Anticommuting sets for the Ising model in a tilted field on an infinite chain with second-neighbour bonds

Each site has a spin ½ with Pauli matrices X, Y, Z, and a string is a product of these. H is the sum of h over all shifts of the site numbers. Enclose the ground-state energy per site, e₀, for
  (a) h = Z₁Z₂ + Z₁Z₃ − 4X₁ − Z₁
  (b) h = −2Z₁Z₂ − 2Z₁Z₃ − X₁ − 2Z₁
  (c) h = −2Z₁Z₂ − 2Z₁Z₃ − X₁ − Z₁
  (d) h = −Z₁Z₂ − Z₁Z₃ − 4X₁ − Z₁

Bounds are rounded outwards (lower ones down, upper ones up). Percentages come from the rounded numbers as printed.

(a) Giving each term its own lowest eigenvalue, e₀ ≥ −7. After averaging the state over shifts, a string and its shifts have the same mean. These terms anticommute:
  Z₁Z₂ with X₁, X₂
  Z₁Z₃ with X₁, X₃
  X₁ with Z₁
A sum Σ aP of mutually anticommuting strings squares to Σ a², so it is at least −√(Σ a²). Splitting the terms into such groups,
  −4X₁ − Z₁ ≥ −√(16 + 1) = −√17
  Z₁Z₂ + Z₁Z₃ ≥ −2 (term by term)
and e₀ ≥ −2 − √17 ≥ −6.1232.

Putting a = ⟨P⟩ gives Σ⟨P⟩² ≤ 1 on any such set. These inequalities can be added with weights, even where the sets overlap. The weighted sets
  1 × {X₁, Z₁}
  1 × {Z₁Z₂, X₁}
  1 × {Z₁Z₃, X₁}
add up to ⟨Z₁Z₂⟩² + ⟨Z₁Z₃⟩² + 3⟨X₁⟩² + ⟨Z₁⟩² ≤ 3. By Cauchy–Schwarz, with each squared coupling divided by its coefficient in that sum,
  ⟨h⟩² ≤ 3·(1 + 1 + 16/3 + 1) = 25,
so e₀ ≥ −5.

For an upper bound, take the state (unnormalized, with Z = 1 on ↑), repeated every two sites:
  4|↑↑⟩ + 4|↑↓⟩ + 4|↓↑⟩ + 3|↓↓⟩ on sites 2 and 3, with ⟨X₂⟩ = ⟨X₃⟩ = 56/57, ⟨Z₂⟩ = ⟨Z₃⟩ = 7/57, ⟨Z₂Z₃⟩ = −7/57
A term's mean is the product of its parts' means in the blocks. The terms of h and of its shift by 1 give e₀ ≤ [(7/57)·(7/57) + (7/57)·(7/57) − 4·(56/57) − 7/57 − 7/57 + (7/57)·(7/57) − 4·(56/57) − 7/57]/2 = −1477/361 ≤ −4.0914.

Hence −5 ≤ e₀ ≤ −4.0914, a gap of 22% of the trial energy's depth below the spectrum's mean (at 0). A ring of 12 sites gives −4.166 (uncertified).

(b) Term by term, e₀ ≥ −7. Grouping the terms,
  −X₁ − 2Z₁ ≥ −√(1 + 4) = −√5
  −2Z₁Z₂ − 2Z₁Z₃ ≥ −4 (term by term)
and e₀ ≥ −4 − √5 ≥ −6.2361.

The weighted sets
  1 × {X₁, Z₁}
  1 × {Z₁Z₂, X₁}
  1 × {Z₁Z₃, X₁}
add up to ⟨Z₁Z₂⟩² + ⟨Z₁Z₃⟩² + 3⟨X₁⟩² + ⟨Z₁⟩² ≤ 3. By Cauchy–Schwarz,
  ⟨h⟩² ≤ 3·(4 + 4 + 1/3 + 4) = 37,
so e₀ ≥ −√37 ≥ −6.0828.

For an upper bound, take the state with Z₁ = Z₂ = 1, repeated every two sites. Only products of the fixed strings have nonzero means, so ⟨Z₁Z₂⟩ = ⟨Z₁Z₃⟩ = ⟨Z₂Z₃⟩ = ⟨Z₂Z₄⟩ = 1, ⟨X₁⟩ = ⟨X₂⟩ = 0. The terms of h and of its shift by 1 give e₀ ≤ [−2 − 2 − 2 − 2 − 2 − 2]/2 = −6.

Hence −6.0828 ≤ e₀ ≤ −6, a gap of 1.4% of the trial energy's depth below the spectrum's mean (at 0). A ring of 12 sites gives −6.050.

(c) Term by term, e₀ ≥ −6. Grouping the terms,
  −X₁ − 2Z₁Z₂ ≥ −√(1 + 4) = −√5
  −Z₁ − 2Z₁Z₃ ≥ −3 (term by term)
and e₀ ≥ −3 − √5 ≥ −5.2361.

The weighted sets
  1 × {X₁, Z₁}
  2 × {Z₁Z₂, X₁}
  2 × {Z₁Z₃, X₁}
add up to 2⟨Z₁Z₂⟩² + 2⟨Z₁Z₃⟩² + 5⟨X₁⟩² + ⟨Z₁⟩² ≤ 5. By Cauchy–Schwarz,
  ⟨h⟩² ≤ 5·(4/2 + 4/2 + 1/5 + 1) = 26,
so e₀ ≥ −√26 ≥ −5.0991.

For an upper bound, take the state, repeated every two sites:
  |↑↑⟩ on sites 1 and 2, with ⟨X₁⟩ = ⟨X₂⟩ = 0, ⟨Z₁⟩ = ⟨Z₂⟩ = ⟨Z₁Z₂⟩ = 1
The terms of h and of its shift by 1 give e₀ ≤ [−2 − 2 − 1 − 2 − 2 − 1]/2 = −5.

Hence −5.0991 ≤ e₀ ≤ −5, a gap of 2.0% of the trial energy's depth below the spectrum's mean (at 0). A ring of 12 sites gives −5.056.

(d) Term by term, e₀ ≥ −7. Grouping the terms,
  −4X₁ − Z₁ ≥ −√(16 + 1) = −√17
  −Z₁Z₂ − Z₁Z₃ ≥ −2 (term by term)
and e₀ ≥ −2 − √17 ≥ −6.1232.

The weighted sets
  1 × {X₁, Z₁}
  1 × {Z₁Z₂, X₁}
  1 × {Z₁Z₃, X₁}
add up to ⟨Z₁Z₂⟩² + ⟨Z₁Z₃⟩² + 3⟨X₁⟩² + ⟨Z₁⟩² ≤ 3. By Cauchy–Schwarz,
  ⟨h⟩² ≤ 3·(1 + 1 + 16/3 + 1) = 25,
so e₀ ≥ −5.

For an upper bound, take the state, repeated every two sites:
  5|↑↑⟩ + 2|↑↓⟩ + 2|↓↑⟩ + |↓↓⟩ on sites 2 and 3, with ⟨X₂⟩ = ⟨Z₂⟩ = ⟨X₃⟩ = ⟨Z₃⟩ = 12/17, ⟨Z₂Z₃⟩ = 9/17
The terms of h and of its shift by 1 give e₀ ≤ [−(12/17)·(12/17) − (12/17)·(12/17) − 4·(12/17) − 12/17 − 9/17 − (12/17)·(12/17) − 4·(12/17) − 12/17]/2 = −2625/578 ≤ −4.5415.

Hence −5 ≤ e₀ ≤ −4.5415, a gap of 10% of the trial energy's depth below the spectrum's mean (at 0). A ring of 12 sites gives −4.574.